Bottom of the lowest band, from local energies, in a tetragonal lattice with space group P4mm

A particle in the infinite continuum has H = −∇² + V, where

V = −0.4 C₁ + 0.3 C₂ + 0.2 C₃
C₁ = cos z
C₂ = sin z
C₃ = cos x cos z + cos y cos z

The coordinates are the phases bᵢ·r of the cell's reciprocal basis, so ∇² = ∂x² + ∂y² + 0.25∂z², with energies in units of ħ²b₁²/2m. Reciprocal vectors G = (h, j, l) have integer entries, and |G|² = h² + j² + 0.25l². Bound the least energy E₀, which is measured from V's mean.

Bounds are rounded outwards (lower ones down, upper ones up). Percentages come from the printed numbers.

Term by term V ≥ −(0.4×1 + 0.3×1 + 0.2×2) = −1.1, and subdividing the cell proves V ≥ v = −0.855. To improve on E₀ ≥ −0.855, write H = (∇ + ∇S)†·(∇ + ∇S) + ε, with S real and periodic. Here ε = V + ∇²S − |∇S|² is the local energy of exp(−S). The first term is nonnegative and annihilates exp(−S), so min ε ≤ E₀ ≤ max ε (Barta).

Build S from C₁, C₂ and C₃. Each symmetrized wave C below has −∇²C = tC, so its coefficient in ∇Cᵢ·∇Cⱼ is that in CᵢCⱼ times (tᵢ + tⱼ − t)/2.

wave | t | size at most
C₁ | 0.25 | 1
C₂ | 0.25 | 1
C₃ | 1.25 | 2
C₄ = cos x + cos y | 1 | 2
C₅ = cos 2z | 1 | 1
C₆ = sin 2z | 1 | 1
C₇ = cos x cos y | 2 | 1
C₈ = cos x cos 2z + cos y cos 2z | 2 | 2
C₉ = cos x sin 2z + cos y sin 2z | 2 | 2
C₁₀ = cos x cos y cos 2z | 3 | 1
C₁₁ = cos 2x + cos 2y | 4 | 2
C₁₂ = cos 2x cos 2z + cos 2y cos 2z | 5 | 2

C₁² = 1/2 + (1/2) C₅, so |∇C₁|² = 1/8 − (1/8) C₅
C₁C₂ = (1/2) C₆, so ∇C₁·∇C₂ = −(1/8) C₆
C₁C₃ = (1/2) C₄ + (1/2) C₈, so ∇C₁·∇C₃ = (1/8) C₄ − (1/8) C₈
C₂² = 1/2 − (1/2) C₅, so |∇C₂|² = 1/8 + (1/8) C₅
C₂C₃ = (1/2) C₉, so ∇C₂·∇C₃ = −(1/8) C₉
C₃² = 1/2 + (1/2) C₅ + C₇ + C₁₀ + (1/4) C₁₁ + (1/4) C₁₂, so |∇C₃|² = 5/8 + (3/8) C₅ + (1/4) C₇ − (1/4) C₁₀ − (3/16) C₁₁ − (5/16) C₁₂

For S = s₁C₁ + s₂C₂ + s₃C₃, ε has mean −0.125 s₁² − 0.125 s₂² − 0.625 s₃², and its terms include C₁ times −0.4 − 0.25 s₁, C₂ times 0.3 − 0.25 s₂ and C₃ times 0.2 − 1.25 s₃.

The coefficients −1.6, 1.2 and 0.16 would make ∇²S cancel V. Tuned for a term-by-term estimate, S = −0.35 C₁ + 0.22 C₂ + 0.16 C₃ gives
ε = −0.0373625 − 0.3125 C₁ + 0.245 C₂ + 0.014 C₄ − 0.0003375 C₅ − 0.01925 C₆ − 0.0064 C₇ − 0.014 C₈ + 0.0088 C₉ + 0.0064 C₁₀ + 0.0048 C₁₁ + 0.008 C₁₂.
The waves add up to at most 0.6891 in size, so E₀ ≥ −0.727.

Tuned for the true minimum, S = −0.57 C₁ + 0.5 C₂ + 0.15 C₃ gives
ε = −0.085925 − 0.2575 C₁ + 0.175 C₂ + 0.0125 C₃ + 0.021375 C₄ + 0.000925 C₅ − 0.07125 C₆ − 0.005625 C₇ − 0.021375 C₈ + 0.01875 C₉ + 0.005625 C₁₀ + 0.00421875 C₁₁ + 0.00703125 C₁₂.
At (π/2, π/2, 0), ε ≈ −0.365, and subdivision proves −0.370 ≤ ε ≤ 0.34 everywhere.

Since min ε is concave in S, it can be maximized numerically, and then proved by subdivision. The listed waves join S in order of their terms' sizes in the last ε above. The shortfall is measured from the upper end of −0.28674 ≤ E₀ ≤ −0.28673, which Ritz's method and a Schur complement give in 827 fully symmetric functions (the ground state is positive, so it has that symmetry).

waves in S | rounded coefficients of C₁, C₂, C₃ | E₀ ≥ | relative shortfall | time
C₁, C₂ and C₃ | −0.57, 0.50, 0.15 | −0.370 | 29% | 74 ms
+ C₄, C₆ | −0.83, 0.58, 0.12 | −0.320 | 12% | 0.2 s
+ C₈, C₉, C₁₂ | −0.86, 0.62, 0.15 | −0.314 | 9.5% | 0.5 s
+ C₅, C₇, C₁₀, C₁₁ | −0.89, 0.64, 0.14 | −0.298 | 3.9% | 2.1 s
+ 12 more from the previous row's ε | −1.0, 0.72, 0.15 | −0.2912 | 1.6% | 0.8 s
+ 24 more from the previous row's ε | −1.1, 0.77, 0.15 | −0.2880 | 0.44% | 1.6 s

Second-order perturbation theory gives −0.4²×(1/2)/0.25 − 0.3²×(1/2)/0.25 − 0.2²×(1/2)/1.25 ≈ −0.5160, which is provably too low, by about 80% of |E₀|.

Scale V by λ, and compare the first row's bound and relative shortfall with those of the Schur complement on the 8 functions of least t, which lowers λV among the rest to a floor proved afresh for each λ. Barta's bounds use the unrounded coefficients.

λ | E₀ at most | floor of λV | rounded coefficients in S | Barta | Schur
0.25 | −0.0294917 | −0.214 | −0.26, 0.22, 0.041 | −0.0505 (71%) | −0.0294968 (0.017%)
1 | −0.28673 | −0.855 | −0.57, 0.50, 0.15 | −0.370 (29%) | −0.2887 (0.69%)
4 | −1.84 | −3.42 | −1.1, 0.97, 0.45 | −2.12 (15%) | −2.30 (25%)
16 | −10.13 | −13.7 | −2.1, 1.8, 1.1 | −10.59 (4.5%) | −14.1 (39%)

Barta's bound is the higher only at λ = 4 and 16.